Randomly cut springs in a harmonic hyperkagome lattice: the zero-point energy

Atoms of mass 1 on the infinite hyperkagome lattice (corner-sharing triangles in three dimensions) have one displacement x each. A site has 4 neighbours. A bond costs ½K(x_i − x_j)², with K = 1. Independently, with probability 1/2, each bond is removed.
Bound the quantum ground-state energy per atom, e, with ħ = 1.

Bounds and ranges, including those in percent, are rounded outwards (lower ends down, upper ends up). Gaps and other percentages come from the printed bounds.

Let ξ = 1 or 0 be the factor on a bond's stiffness, so that ξ_k = ⟨ξᵏ⟩ = 1/2 for every k ≥ 1. With D the force-constant matrix in mass-weighted coordinates, e = ½ tr √D per atom. This is 0.954310 to 0.954364 if every ξ = 1, and 0 if every ξ = 0. It is jointly concave in the ξ's and, as a trace norm, jointly convex in their square roots. By Jensen's inequality, the uniform crystal with ξ = 1/2 gives e ≤ 0.675, and that with ξ = 1/4 = ⟨√ξ⟩² gives e ≥ 0.477. The latter is also the energy of two pure domains, up to rounding.

At most μ₀ = 1 mode per atom can have ω > 0. The moments μ_k = tr Dᵏ per atom are sums over closed walks on the springs. Staying on one has the weight K(1/m_i + 1/m_j), and stepping to another at the same atom ±K/m. Using one bond j times brings a factor ξ_j:
μ₁ = 4ξ₁ = 2
μ₂ = 8ξ₂ + 12ξ₁² = 7
μ₃ = 16ξ₃ + 72ξ₁ξ₂ + 20ξ₁³ = 57/2
μ₄ = 32ξ₄ + 192ξ₁ξ₃ + 108ξ₂² + 280ξ₁²ξ₂ − 8ξ₁⁴ = 251/2
μ₅ = 64ξ₅ + 480ξ₁ξ₄ + 600ξ₂ξ₃ + 1000ξ₁²ξ₃ + 1100ξ₁ξ₂² + 320ξ₁³ξ₂ − 120ξ₁⁵ = 2323/4

Now 2e sums ω over the modes, and μ_k sums ω²ᵏ. By Hölder's inequality, e ≤ ½√(μ₀μ₁) ≤ 0.7072 and e ≥ ½√(μ₁³/μ₂) ≥ 0.5345. Polynomials that are nonnegative for ω ≥ 0 and have no odd power beyond ω, summed over the modes, do better:
(ω − 1)²(ω − 2)²(ω² + 6ω + 11) = ω⁶ − 12ω⁴ + 75ω² − 108ω + 44 ≥ 0, so 216e ≤ 44μ₀ + 75μ₁ − 12μ₂ + μ₃, or e ≤ 0.6413.
ω(ω − 1.5)²(ω − 2)²(244ω³ + 1708ω² + 4309ω + 4116) = 244ω⁸ − 3194ω⁶ + 16155.25ω⁴ − 47655ω² + 37044ω ≥ 0, so 74088e ≥ 47655μ₁ − 16155.25μ₂ + 3194μ₃ − 244μ₄, or e ≥ 0.5754.

Such polynomials with n double roots need the moments up to μ_2n, and the best roots are Gauss nodes. The moments are exact, from an expansion in the fluctuations of ξ with the listed number of terms.
n | μ_2n/μ_(2n−1) | terms | e ≥ | e ≤ | gap/upper bound | seconds from n − 1 to n
2 | 4.40 | 95 | 0.578 | 0.639 | 9.5% | 0.003
3 | 4.79 | 627 | 0.591 | 0.624 | 5.3% | 0.005
4 | 5.02 | 3908 | 0.5968 | 0.6172 | 3.3% | 0.02
5 | 5.17 | 23706 | 0.5994 | 0.6137 | 2.3% | 0.09
6 | 5.28 | 142444 | 0.6008 | 0.6117 | 1.8% | 0.5
7 | 5.35 | 849528 | 0.6018 | 0.6104 | 1.4% | 5
In all, 0.6018 ≤ e ≤ 0.6104.

The random mixture lies 26.1% to 28.0% above two pure domains. At other probabilities, with n = 6:
probability | μ₁ | μ₂ | e ≥ | e ≤ | excess over domains
0.1 | 3.6 | 16.92 | 0.89639 | 0.89735 | 4.3% to 4.5%
0.25 | 3 | 12.75 | 0.80082 | 0.80323 | 11.8% to 12.3%
0.75 | 1 | 2.75 | 0.33120 | 0.33253 | 38.8% to 39.4%
0.9 | 0.4 | 0.92 | 0.138268 | 0.138342 | 44.87% to 44.97%